A moment bootstrap for the t–J–V model on the zigzag ladder at n = 2/3

Spin-½ electrons move on an infinite one-dimensional lattice, and the operators c are projected so that no site is doubly occupied. The bonds are of two types:
  α (first neighbours): j–(j+1), with t = 1
  β (second neighbours): j–(j+2), with t = −1
Each site has four bonds.

  H = Σ_bonds [−t T_ij + V n_i n_j + J(S_i·S_j − (1/4) n_i n_j)],

with T_ij = Σ_σ (c†_iσ c_jσ + h.c.), n_i = n_i↑ + n_i↓ and S_i the spin at i. Here V = 2 and J = 0.2. There are n = 2/3 electrons per site, and e is the ground-state energy per site. Which families of operators raise the lower bound on e most?

Bounds on e are rounded outwards (lower ones down, upper ones up). Gaps and percentages come from the rounded bounds.

For any operators O_a, the matrix ⟨O_a† O_b⟩ is positive semidefinite. The expectation values (moments) of a ground state averaged over the symmetries of H obey this. So the least energy of all symmetric moments that do, and that have the given density, is a lower bound, which a sum of squares certifies. The equation of motion
  [c_2↑, H] = [c_0↑ + c_4↑] − [c_1↑ + c_3↑] + 1.95 [n_0 + n_1 + n_3 + n_4] c_2↑ + 0.1([S_0 + S_1 + S_3 + S_4]·σ c_2)↑ − 0.5 n_2 [c_0↑ + c_4↑] + (S_2·σ [c_0 + c_4])↑ + 0.5 n_2 [c_1↑ + c_3↑] − (S_2·σ [c_1 + c_3])↑
suggests which O to try, with σ the Pauli matrices.

Positive density matrices on single bonds, kept throughout, give e ≥ −0.1334. At that optimum the amplitudes g = ⟨c†_i↑ c_j↑⟩ around a site have Σg² = 4 × 0.1667² ≈ 0.111, within Pauli's limit ⟨n↑⟩(1 − ⟨n↑⟩) = 0.333 × 0.667 ≈ 0.222. Operators are taken from windows: those of radius 0 to 4, counted in bonds, around the site 0 hold 1, 5, 9, 13 and 17 sites. Taking as O every c_i and c†_i in the largest window gives 0.1262. That optimum has Σg² = 2 × 0.103² + 2 × 0.165² ≈ 0.076. The site is empty, spin up or spin down with probabilities 0.333, 0.3335 and 0.3335, and Cauchy–Schwarz limits Σg² to 0.333 × 0.3335 ≈ 0.111. With windows of radius 0, 1, 2, 3 and 4 this bound is −0.1334, −0.0037, 0.1026, 0.1147 and 0.1262.

Upper bounds come from trial states. Uncorrelated sites, filled at random, have energy 26/15. A Fermi sea with one fixed spin direction on each site (a net spin of 0.33 per site) gives e ≤ 0.7609. Matrix-product states of bond dimension 16, 40 and 100 give e ≤ 0.7392, 0.7343 and 0.7328. A gap is the distance from a lower bound to 0.7328, relative to the energy 26/15 − 0.7328 ≈ 1.0005 gained over the uncorrelated sites.

Each round now tries every remaining family and keeps the best. One-site operators fill the window of radius 3, and the others that of radius 2, which has 15 bonds. Here a pair i, j is a bond; a triple i, j, k is any three connected sites; l is two bonds from i; ñ_i = n_i − 2/3. Adjoints and all spin components are included. The 5-site ρ is the density matrix of the sites 0 1 2 3 4. A ground state also has ⟨[H, O]⟩ = 0, which is tried for number-conserving O of low degree whose equation needs no new moments. Trials above a size limit were skipped. Each entry is the rise of the rounded lower bound, in percent of the distance 0.6066 from 0.1262 to the upper bound, and 0 stands for anything under 0.05.
family | new moments at first | round 1 | round 2 | round 3 | round 4 | round 5 | round 6
{n_i, S_i, c†_i c_j} | 122 | 67.2 | 3.0 | kept | kept | kept | kept
c_i c_j | 40 | 30.7 | 0 | 0 | 0 | 0 | 0
ñ_i c_j | 97 | 46.5 | 0.1 | 0 | 0 | 0 | 0
S_i c_j | 153 | 46.7 | 0.2 | 0 | 0 | 0 | 0
S_i S_j | 51 | 1.9 | 0 | 0.6 | 0.5 | 0.3 | kept
ñ_i ñ_j | 20 | 0 | 0 | 0.5 | 0.8 | kept | kept
c†_i c_j c_k | 1308 | 19.2 | 1.5 | 0.8 | 0.4 | not tried | not tried
c_i c_j c_k | 321 | 0 | 2.4 | 0.6 | 0.4 | 0.3 | 0.1
c†_i c_l | 48 | 0 | 0 | 0.9 | kept | kept | kept
ñ_i c_l | 77 | 0.5 | 0 | 0 | 0 | 0 | 0
S_i c_l | 114 | 3.1 | 0.1 | 0.2 | 0 | 0 | 0
5-site ρ | 281 | 80.3 | kept | kept | kept | kept | kept
⟨[H, O]⟩ = 0 | 0 | no equations | 0 | 0.2 | 0.2 | 0.1 | 0.2
Once 5-site ρ is in, the gain from c_i c_j c_k grows from 0% to 2.4%. Once {n_i, S_i, c†_i c_j} is in, the gain from c†_i c_l grows from 0% to 0.9%. Most of what {n_i, S_i, c†_i c_j} offered in round 1 is also supplied by 5-site ρ. Most of what S_i c_j offered in round 1 is also supplied by 5-site ρ.

In the ladder each row adds to those above it. The last columns are some uncertified means at one optimum. Sums and limits use their unrounded values.
added | moments | largest matrix | seconds for this solve alone | lower bound | gap | T_ij on α | S_i·S_j on α | n_i n_j on α | T_ij on β | n_i n_j on β | Σg² | its Cauchy–Schwarz limit
bonds only | 7 | 2 | <0.1 | −0.1334 | 87% | 0.667 | −0.250 | 0.333 | −0.667 | 0.333 | 0.111 | 0.111
c_i | 21 | 17 | <0.1 | 0.1262 | 61% | 0.413 | −0.250 | 0.333 | −0.660 | 0.333 | 0.076 | 0.111
5-site ρ | 302 | 30 | 0.3 | 0.6135 | 12% | 0.414 | −0.018 | 0.378 | −0.429 | 0.375 | 0.044 | 0.111
{n_i, S_i, c†_i c_j} | 390 | 44 | 0.4 | 0.6320 | 10% | 0.417 | −0.018 | 0.382 | −0.410 | 0.375 | 0.043 | 0.111
c†_i c_l | 500 | 66 | 0.6 | 0.6375 | 9.5% | 0.419 | −0.008 | 0.382 | −0.407 | 0.375 | 0.043 | 0.111
ñ_i ñ_j | 553 | 81 | 0.8 | 0.6422 | 9.1% | 0.424 | −0.004 | 0.381 | −0.405 | 0.379 | 0.043 | 0.111
S_i S_j | 675 | 96 | 0.8 | 0.6442 | 8.9% | 0.429 | −0.004 | 0.380 | −0.399 | 0.379 | 0.043 | 0.111
⟨[H, O]⟩ = 0 | 675 | 96 | 0.7 | 0.6452 | 8.8% | 0.422 | −0.001 | 0.382 | −0.406 | 0.377 | 0.043 | 0.111

From the bound 0.6452 after round 6, leaving out 5-site ρ costs 0.0353; {n_i, S_i, c†_i c_j} costs 0.0316; c†_i c_l costs 0.0056; ñ_i ñ_j costs 0.0038; S_i S_j costs 0.0021; ⟨[H, O]⟩ = 0 costs 0.0010; c_i costs next to nothing.

The gap 0.0876 of the best bound splits among the terms of H by the difference of their uncertified means:
term | coefficient per site | mean in the bound | in the best trial state | part of the gap
T_ij on α bonds | −1 | 0.42245 | 0.43919 | −0.0167
S_i·S_j on α bonds | 0.2 | −0.00052 | 0.00443 | 0.0010
n_i n_j on α bonds | 1.95 | 0.38215 | 0.37566 | −0.0127
T_ij on β bonds | 1 | −0.40600 | −0.32150 | 0.0845
S_i·S_j on β bonds | 0.2 | −0.03706 | −0.03491 | 0.0004
n_i n_j on β bonds | 1.95 | 0.37746 | 0.39332 | 0.0309
These approximate parts add up to 0.0874.

Result: 0.6452 ≤ e ≤ 0.7328, a gap of 8.8%. The best mean-field energy found, 0.7609, is too high by 0.0281 to 0.1157.